Exactly solvable pieces for the SU(6) Heisenberg model on the frustrated bilayer triangular lattice, J = (1, 2/3, 2/3)

SU(6) spins, each with six colours, sit on the infinite frustrated bilayer triangular lattice. Its 2D cell has two sites (A1, A2), and A1(1,0) is A1 shifted by (1,0) cells. Each cell's 13 bonds form three symmetry classes:
class 1, J₁ = 1: A1–A1(1,0), A1–A1(0,1), A1–A1(1,−1), A2–A2(1,0), A2–A2(0,1), A2–A2(1,−1) (in a layer, making separate nets)
class 2, J₂ = 2/3: A1–A2 (rungs, making dimers)
class 3, J₃ = 2/3: A1–A2(1,0), A1–A2(−1,0), A1–A2(0,1), A1–A2(0,−1), A1–A2(1,−1), A1–A2(−1,1) (diagonals between the layers, making a connected net)
H = Σ J Pᵢⱼ counts each bond once, and Pᵢⱼ swaps two sites' colours. Bound the ground-state energy per site, e.

Decimal bounds are rounded outwards (lower ones down, upper ones up). Gaps and percentages come from the printed numbers.

Let pₖ be the mean of ⟨P⟩ over class k. The classes have 3, 1/2 and 3 bonds per site, so e = 3p₁ + (1/3)p₂ + 2p₃. An operator inequality on a small piece, averaged over its symmetry copies, constrains p₁, p₂ and p₃ in any state. Minimizing e under such constraints gives a lower bound. A piece's sites are numbered as listed. The sum C of all swaps within a set equals Σ (column − row) over the boxes of its Young diagram, which has at most six rows, and subsets' diagrams combine by the Littlewood–Richardson rule. Diagrams are given by row lengths, in the order of the C terms.

Single bonds allow −1 ≤ p₁, p₂, p₃ ≤ 1, so e ≥ −16/3, with the optimum p = (−1, −1, −1).

Stars.
(a) On the seven-arm star {A1, A2, A1(1,0), A1(−1,0), A1(0,1), A1(0,−1), A1(1,−1), A1(−1,1)}, P₁₂+P₁₃+P₁₄+P₁₅+P₁₆+P₁₇+P₁₈ = C(1…8) − C(2…8) has minimum −5, at [2,2,1⁴] [2,2,1³] (C = −14, −9) and [3,1⁵] [3,1⁴] (C = −12, −7), and next −4, for example at [2³,1,1] [2³,1] (C = −10, −6). Its bonds 1–3, 1–4, 1–5, 1–6, 1–7, 1–8 (class 1) and 1–2 (class 2) give 6p₁ + p₂ ≥ −5, which the last optimum's −7 violates.
(b) On the twelve-arm star {A1, A1(1,0), A1(−1,0), A1(0,1), A1(0,−1), A2(1,0), A2(−1,0), A2(0,1), A2(0,−1), A1(1,−1), A1(−1,1), A2(1,−1), A2(−1,1)}, P₁₂+P₁₃+P₁₄+P₁₅+P₁₆+P₁₇+P₁₈+P₁₉+P₁,₁₀+P₁,₁₁+P₁,₁₂+P₁,₁₃ = C(1…13) − C(2…13) has minimum −5, at [3,3,2³,1] [3,3,2³] (C = −17, −12), [3³,2,1,1] [3³,2,1] (C = −14, −9), [4,2⁴,1] [4,2⁴] (C = −15, −10) and others, and next −4. Its six class-1 and six class-3 bonds give 6p₁ + 6p₃ ≥ −5, which the last optimum's −12 violates.
(c) On the 13-arm star {A1, A2, A1(1,0), A1(−1,0), A1(0,1), A1(0,−1), A2(1,0), A2(−1,0), A2(0,1), A2(0,−1), A1(1,−1), A1(−1,1), A2(1,−1), A2(−1,1)}, the sum of the 13 swaps = C(1…14) − C(2…14) has minimum −5, at [3³,2,2,1] [3³,2,2] (C = −17, −12), [3⁴,1,1] [3⁴,1] (C = −15, −10), [4,3,2³,1] [4,3,2³] (C = −14, −9) and others, and next −4. Its six class-1, one class-2 and six class-3 bonds give 6p₁ + p₂ + 6p₃ ≥ −5, which the last optimum's −13 violates.
By (a), (b) and (c), e = (1/6)(6p₁ + p₂) + (1/6)(6p₁ + 6p₃) + (1/6)(6p₁ + p₂ + 6p₃) ≥ −5/6 − 5/6 − 5/6 = −5/2, now at p = (−5/6, 0, 0).

Simplices gain nothing, as p = (−5/6, 0, 0) still satisfies all 6 inequalities kept for these pieces, which aren't listed here.

Complete multipartite pieces.
(d) On the complete bipartite graph of 2 + 12 sites {A1, A2, A1(1,0), A1(−1,0), A1(0,1), A1(0,−1), A2(1,0), A2(−1,0), A2(0,1), A2(0,−1), A1(1,−1), A1(−1,1), A2(1,−1), A2(−1,1)}, the sum of the 24 swaps = C(1…14) − C(3…14) − C(1,2) has minimum −10, at [3,3,2⁴] [3,3,2³] [2] (C = −21, −12, 1) and [4,2⁵] [4,2⁴] [2] (C = −19, −10, 1), and next −9, for example at [3³,2,2,1] [3³,2,1] [2] (C = −17, −9, 1). Its twelve class-1 and twelve class-3 bonds give 12p₁ + 12p₃ ≥ −10, which the last optimum's −10 just meets.
They gain nothing, as p = (−5/6, 0, 0) still satisfies all 28 inequalities kept for these pieces. The others aren't listed here.

Pieces with weighted inner bonds gain nothing, as p = (−5/6, 0, 0) still satisfies all 918 inequalities kept for these pieces, which aren't listed here.

Trial states give upper bounds.
A group of n sites, antisymmetrized in n colours, has P = −1 inside. Between groups of n and m sites with s colours in common, ⟨P⟩ = s/(nm).
Colour {A1, A1(−1,0), A2(−1,0), A1(−1,1), A2(−1,1)} with 1,2,3,4,5 and {A2, A1(0,−1), A2(0,−1), A1(1,−1), A2(1,−1)} with 1,2,3,4,6, and repeat by (2,−3) and (1,1). Then p₁ = (8 × (−1) + 16 × 4/25 + 6 × 1/5)/30 = −53/375, p₂ = (4 × (−1) + 4/25)/5 = −96/125 and p₃ = (8 × (−1) + 16 × 4/25 + 6 × 1/5)/30 = −53/375, so e ≤ −361/375 < −0.9626.
Colour {A1, A2, A1(1,0), A1(0,1), A2(1,0), A2(0,1)} with 1,2,3,4,5,6, and repeat by (1,1) and (1,−2). Then p₁ = (6 × (−1) + 12 × 1/6)/18 = −2/9, p₂ = −1 and p₃ = (6 × (−1) + 12 × 1/6)/18 = −2/9, so e ≤ −13/9 < −1.4444.
Random colours have e = 8/9, and the second state gains 7/3 on that.

Each row keeps the pieces above it, except in the last column. Gaps run from the exact fractions above to the −13/9 of the second state, relative to that gain.
pieces added | inequalities kept for these pieces (the strongest for each left side) | e ≥ | gap | e ≥ from these and single bonds
single bonds | 6 | −5.3334 | 167% | −5.3334
stars | 13 | −2.5000 | 45% | −2.5000
simplices | 6 | −2.5000 | 45% | −5.3334
complete multipartite pieces | 28 | −2.5000 | 45% | −3.0000
pieces with weighted inner bonds | 918 | −2.5000 | 45% | −3.4667
The last column also rests on:
  6p₁ + 2p₂ + 3p₃ ≥ −7, from weights 1 (1–3, 1–4, 1–5, 1–6, 1–7, 1–8, 2–3, 2–4, 2–5, 2–6, 2–7, 2–8) and −1 (1–2) on the 8-site piece {A1, A2(1,0), A2, A1(1,0), A1(0,1), A2(0,1), A1(1,−1), A2(1,−1)}
  18p₁ + 2p₂ + 18p₃ ≥ −22, from weights 2 (1–5, 1–6, 1–7, 1–8, 2–5, 2–6, 2–7, 2–8, 3–5, 3–6, 3–7, 3–8, 4–5, 4–6, 4–7, 4–8) and 1 (5–6, 5–7, 5–8, 6–7, 6–8, 7–8) on the 8-site piece {A1(0,1), A2(0,1), A1(1,−1), A2(1,−1), A1, A2, A1(1,0), A2(1,0)}
  for complete multipartite pieces, e = p₁ + (1/3)p₂ + (1/6)(12p₁ + 12p₃) ≥ −1 − 1/3 − 5/3 = −3
  for pieces with weighted inner bonds, e = (4/5)p₁ + (1/15)(6p₁ + 2p₂ + 3p₃) + (1/10)(18p₁ + 2p₂ + 18p₃) ≥ −4/5 − 7/15 − 11/5 = −52/15
Of the inequalities kept in all rows together, 959 aren't printed above, as no bound in the table needs them.

So −2.5000 ≤ e ≤ −1.4444. The second state leaves slack 8/3 in (a), 7/3 in (b) and 4/3 in (c). Multiplied by 1/6, 1/6 and 1/6, that is 42%, 37% and 21% of the gap of 19/18. With e ≤ −13/9, single bonds and the lettered inequalities force p₁ ≤ 0.223; p₃ ≤ 0.612.

Varying J₃ alone also uses:
  6p₁ ≥ −5, from equal weights on the six-arm star {A1, A1(1,0), A1(−1,0), A1(0,1), A1(0,−1), A1(1,−1), A1(−1,1)}
  −p₁ + 4p₃ ≥ −3, from weights 2 (1–2, 1–3) and −1 (2–3) on the triangle {A1, A2(1,0), A2(0,1)}
The bound is then a broken line:
J₃ | optimal p | e ≥
0 to 1 | (−5/6, 0, 0) | −5/2
1 to 2 | (−1/15, 0, −23/30) | −1/5 − (23/10)J₃